One electron on the bare nuclei of C₄H₈ (SMILES C/C=C\C)

The 12 nuclei of C₄H₈ are fixed by this idealized Z-matrix, in bohr and degrees:
C1
C2 C1 2.8
C3 C2 2.55 C1 128
C4 C3 2.8 C2 128 C1 0
H5 C1 2.05 C2 110 C3 120
H6 C1 2.05 C2 114 C3 0
H7 C1 2.05 C2 110 C3 −120
H8 C2 2.05 C1 115 H5 −60
H9 C3 2.05 C2 117 C1 180
H10 C4 2.05 C3 110 C2 −120
H11 C4 2.05 C3 114 C2 0
H12 C4 2.05 C3 110 C2 120
One nonrelativistic electron in ℝ³ has H = −½Δ − Σ Zᵢ/rᵢ in atomic units. We enclose the deepest levels of this ion, C₄H₈³¹⁺.

Bounds are rounded outwards (lower ones down, upper ones up). Percentages come from the printed numbers.

Near a nucleus Z, the other 11 attract by Φ + U₁ + U₂ + …, where the multipole Uₗ has the angular mean square (Mₗrˡ)²/(2l+1), so M₁ is the field. Its 1s level should be near e = −Z²/2 − Φ. Distances are shown rounded, but all sums use them unrounded.
C1 and C4: Φ = 6/2.8 + 6/4.81 + 6/5.998 + 3×1/2.05 + 1/4.11 + 1/6.58 + 2×1/7.38 + 1/5.35 ≈ 6.707, so e ≈ −24.707. The fields at C1, 0.77 from C2, 0.26 from C3, 0.24 from H5, 0.24 from H6 and 7 more, combine to M₁ = 0.991; M₂ = 0.228 and M₃ = 0.208.
C2 and C3: Φ = 6/2.8 + 6/2.55 + 6/4.81 + 2×1/3.996 + 1/4.09 + 1/2.05 + 1/3.93 + 2×1/6.11 + 1/5.21 ≈ 7.750, so e ≈ −25.750. The fields at C2, 0.92 from C3, 0.77 from C1, 0.26 from C4, 0.24 from H8 and 7 more, combine to M₁ = 0.888; M₂ = 0.509 and M₃ = 0.241.

Cutting space into disjoint balls and their exterior, with Neumann conditions, lowers every level. For a nucleus alone in a ball of radius d, the slopes of hydrogen's regular s and p solutions at Zd give floors, in units of Z²: C (d = 0.9) has its first two levels above −0.504×36 and −0.183×36; H (d = 0.6) has no level under −2.557. In C2's ball the others attract by at most Σ Z/(distance − 0.9) ≈ 6/1.9 + 6/1.65 + 6/3.91 + 2×1/3.10 + 1/3.19 + 1/1.15 + 1/3.03 + 2×1/5.21 + 1/4.31, which rounds up to 11.2. The exterior's potential is harmonic, so it is lowest on some ball's surface. For each ball, here are that attraction, the floors under its first two levels, and the floor under the potential on its surface.
ball | others | first | second | surface
C1, C4 | 9.5 | −27.7 | −16.1 | −16.2
C2, C3 | 11.2 | −29.4 | −17.8 | −17.9
H6 (the worst H) | 10.2 | −12.8 | – | −11.9
So at most 4 levels lie under ρ = −17.9, set by C2's surface, and the ground energy is at least −29.4, against −512 for the united atom.

With that count, Temple's lower bound lies about σ²/(−17.9 − e) under the energy of a trial function with variance σ². A plain 1s has σ² ≈ M₁²/Z² + 9M₂²/2Z⁴ + 45M₃²/Z⁶. The factor 1 + Σ Uₗ(1/(lZ²) + r/((l+1)Z)), over l ≤ L, cancels those multipoles and gains about 9M₁²/4Z⁴ + 15M₂²/2Z⁶ + 525M₃²/8Z⁸.
C1 and C4: σ² ≈ 0.991²/36 + 0.228²/288 + 0.208²/1037 ≈ 0.028, and with every remainder bounded it is at most 0.028, costing 0.028/6.81 = 0.0041. Polarizing gains 0.0017 + 8.4×10⁻⁶ + 1.7×10⁻⁶, and leaves σ² ≤ 0.00038, 9.6×10⁻⁵, 4.1×10⁻⁵ for L = 1, 2, 3.
C2 and C3: σ² ≈ 0.888²/36 + 0.509²/288 + 0.241²/1037 ≈ 0.023, and with every remainder bounded it is at most 0.024, costing 0.024/7.85 = 0.0031. Polarizing gains 0.0014 + 4.2×10⁻⁵ + 2.3×10⁻⁶, and leaves σ² ≤ 0.0011, 0.00011, 2.7×10⁻⁵ for L = 1, 2, 3.

Lehmann's method treats the 4 functions together: if (H−λ)(H−ρ) is negative on the span of m of them, m levels lie between λ and ρ. Terms between sites are bounded by Cauchy–Schwarz. This and Ritz's upper bounds take 0.5 s of interval arithmetic. The table has each level's enclosure without polarization, its widths before rounding as L grows, and the best enclosure.
level | near | L=0 | widths at L=1, 2, 3 | best | width/Φ
1 | C2/C3 | [−25.7541, −25.7499] | 0.001, 0.001, 0.0009 | [−25.7523, −25.7513] | 0.01%
2 | C2/C3 | [−25.7530, −25.7489] | 0.001, 0.001, 0.0009 | [−25.7514, −25.7505] | 0.01%
3 | C1/C4 | [−24.7113, −24.7071] | 6×10⁻⁵, 1×10⁻⁵, 6×10⁻⁶ | [−24.708919, −24.708911] | 0.0001%
4 | C1/C4 | [−24.7113, −24.7071] | 6×10⁻⁵, 1×10⁻⁵, 6×10⁻⁶ | [−24.708919, −24.708911] | 0.0001%

C2 and C3, 2.55 apart, have an element of H − e of at most 0.0009 between their functions, which limits the widths more than σ² does. Levels 1 and 2 aren't resolved, and differ by at most 0.0018. The C levels spread over at least 1.04, from C2/C3 up to C1/C4. The balls' −29.4 was 14% too low.